Replacing the long-range repulsion in a C₁₂H₁₀ hydrocarbon with one square and one octagon by a short-range lower bound

The molecule is C₁₂H₁₀, with the SMILES C=C1C=CC2=C(C=C2)C=CC1=C. Its 12 carbons, numbered in that order, have one π orbital each, and the 13 bonds are 1–2–…–8, 9–10–11–12, 2–11, 5–8 and 6–9. The Hamiltonian is H = −Σ tᵢⱼhᵢⱼ + U Σ nᵢ↑nᵢ↓ + Σ Vᵢⱼ(nᵢ − 1)(nⱼ − 1), where hᵢⱼ = Σσ (c†ᵢσ cⱼσ + h.c.) hops along a bond. The hopping tᵢⱼ is 2.6 eV on 1–2, 3–4, 9–10 and 11–12, 2.2 eV on 2–3, 2–11, 4–5, 6–9 and 10–11, and 2.4 eV on the other bonds, with U = 11.13 eV. The geometry is idealized as flat, with bonds of 1.4 Å, regular rings and radial bonds from the rings. The last sum has each pair of atoms once. At r Å apart, Vᵢⱼ is the Mataga–Nishimoto form U/(1 + Ur/14.4) rounded to 0.01 eV, which at the shortest distances gives 5.35 eV at 1.40 Å, 4.40 eV at 1.98 Å and 3.98 eV at 2.328 Å.

E₀ is the lowest energy of this finite Pariser–Parr–Pople model with 12 π electrons. How much of the repulsion can a short-range model keep, while staying below it as an operator?

Bounds are rounded outwards (lower ones down, upper ones up), and the uniform repulsion W is rounded down. Errors come from the printed numbers.

Up to one-body terms the repulsion is ½Σᵢⱼ Vᵢⱼnᵢnⱼ, with Vᵢᵢ = U. Its rows for inequivalent atoms are:
atom 1: 11.13, 5.35, 3.98, 2.88, 2.40, 2.27, 1.88, 1.95, 2.40, 2.88, 3.98, 3.82
atom 2: 5.35, 11.13, 5.35, 3.71, 3.08, 2.91, 2.30, 2.37, 3.08, 3.71, 5.35, 3.98
atom 3: 3.98, 5.35, 11.13, 5.35, 3.71, 3.08, 2.49, 2.76, 2.91, 3.08, 3.71, 2.88
atom 4: 2.88, 3.71, 5.35, 11.13, 5.35, 3.71, 3.08, 3.71, 3.08, 2.91, 3.08, 2.40
atom 5: 2.40, 3.08, 3.71, 5.35, 11.13, 5.35, 4.40, 5.35, 3.71, 3.08, 2.91, 2.27
atom 7: 1.88, 2.30, 2.49, 3.08, 4.40, 5.35, 11.13, 5.35, 3.71, 2.76, 2.37, 1.95

Put xᵢ = nᵢ − 1, so that Σxᵢ = 0; all eigenvalues below are on such neutral vectors. If V − W is positive semidefinite on them, dropping ½x·(V − W)x can only lower the energy. This is Onsager's argument, and it leaves the repulsion W and a one-body potential. The simpler model's ground state, tried in the full H, also gives an upper bound. A uniform on-site W can be as large as V's least eigenvalue, 4.473 eV, whose charge pattern is (0.09, −0.33, 0.26, −0.29, 0.43, −0.43, 0.21, −0.21, 0.29, −0.26, 0.33, −0.09). With W = 4.47 eV, the dropped term's mean in H's numerical ground state is spread over V's eigenvectors as follows.

eigenvalue v | ⟨x²⟩ along it | ½(v − 4.47)⟨x²⟩
4.473 | 0.4935 | 0.001
4.680 | 0.4594 | 0.048
4.948 | 0.4947 | 0.118
5.436 | 0.4131 | 0.200
5.968 | 0.3529 | 0.264
6.310 | 0.2803 | 0.258
6.569 | 0.3521 | 0.370
7.838 | 0.1802 | 0.303
8.929 | 0.1437 | 0.320
12.012 | 0.0602 | 0.227
16.802 | 0.0568 | 0.350

A small semidefinite program then chooses, for each of three ranges, a W that is positive semidefinite on neutral vectors and makes that mean nearly least, and V − W ⪰ 0 is checked exactly after rounding. The table has one entry of each symmetry class where some W isn't 0.

atom or pair | V | W on-site | W up to one bond | W up to two bonds
1 | 11.13 | 6.45 | 6.35 | 6.98
2 | 11.13 | 3.55 | 5.81 | 6.06
3 | 11.13 | 5.17 | 6.08 | 7.20
4 | 11.13 | 4.90 | 6.64 | 7.14
5 | 11.13 | 3.74 | 5.88 | 7.41
7 | 11.13 | 5.17 | 6.56 | 7.62
1–2 | 5.35 | 0 | 0.58 | 0.87
2–3 | 5.35 | 0 | 0.54 | 1.31
2–11 | 5.35 | 0 | 0.85 | 0.56
3–4 | 5.35 | 0 | 1.13 | 1.58
4–5 | 5.35 | 0 | 0.94 | 1.64
5–6 | 5.35 | 0 | 0.55 | 1.79
5–8 | 5.35 | 0 | 0.63 | 1.95
7–8 | 5.35 | 0 | 1.37 | 2.00
1–3 | 3.98 | 0 | 0 | 0.67
1–11 | 3.98 | 0 | 0 | −0.23
2–4 | 3.71 | 0 | 0 | 0.19
2–10 | 3.71 | 0 | 0 | 0.07
3–5 | 3.71 | 0 | 0 | 0.33
4–6 | 3.71 | 0 | 0 | 0.31
4–8 | 3.71 | 0 | 0 | 0.38
5–7 | 4.40 | 0 | 0 | 1.10

Each interacting model's energy is certified by Barta's inequality in Lieb's cone of spin-reflection-positive states, in about 15 s. The best determinant found, which breaks spin symmetry with |n↑ − n↓| up to 0.67, gives −19.780 eV, which is 2.261 eV above the last row's upper bound. Errors are measured from that bound, as shares of this correlation energy.

W | largest eigenvalue of V − W | dropped term's mean in H's state | Σ⟨nᵢ↑nᵢ↓⟩ in the simpler model | E₀ ≥ | E₀ ≤ | lower bound's error
none (Hartree) | 16.80 | 9.806 | degenerate | −35.625 | – | 601%
uniform on-site | 12.33 | 2.459 | 1.96 | −24.853 | −21.596 | 124%
on-site | 12.09 | 1.970 | 1.89 | −24.297 | −21.675 | 100%
up to one bond | 9.20 | 0.840 | 1.75 | −22.951 | −21.958 | 40%
up to two bonds | 6.62 | 0.407 | 1.70 | −22.471 | −22.016 | 19%
all of V | 0.00 | 0.000 | 1.64 | −22.042 | −22.041 | –

Cutting V off in the fluctuations x, while keeping the one-body potential, isn't safe. Taking U alone or U and the bonds' Vᵢⱼ as W leaves least eigenvalues of −6.66 and −7.36 eV in V − W, and gives energies of about −15.447 and −22.563 eV, the first of which is above E₀.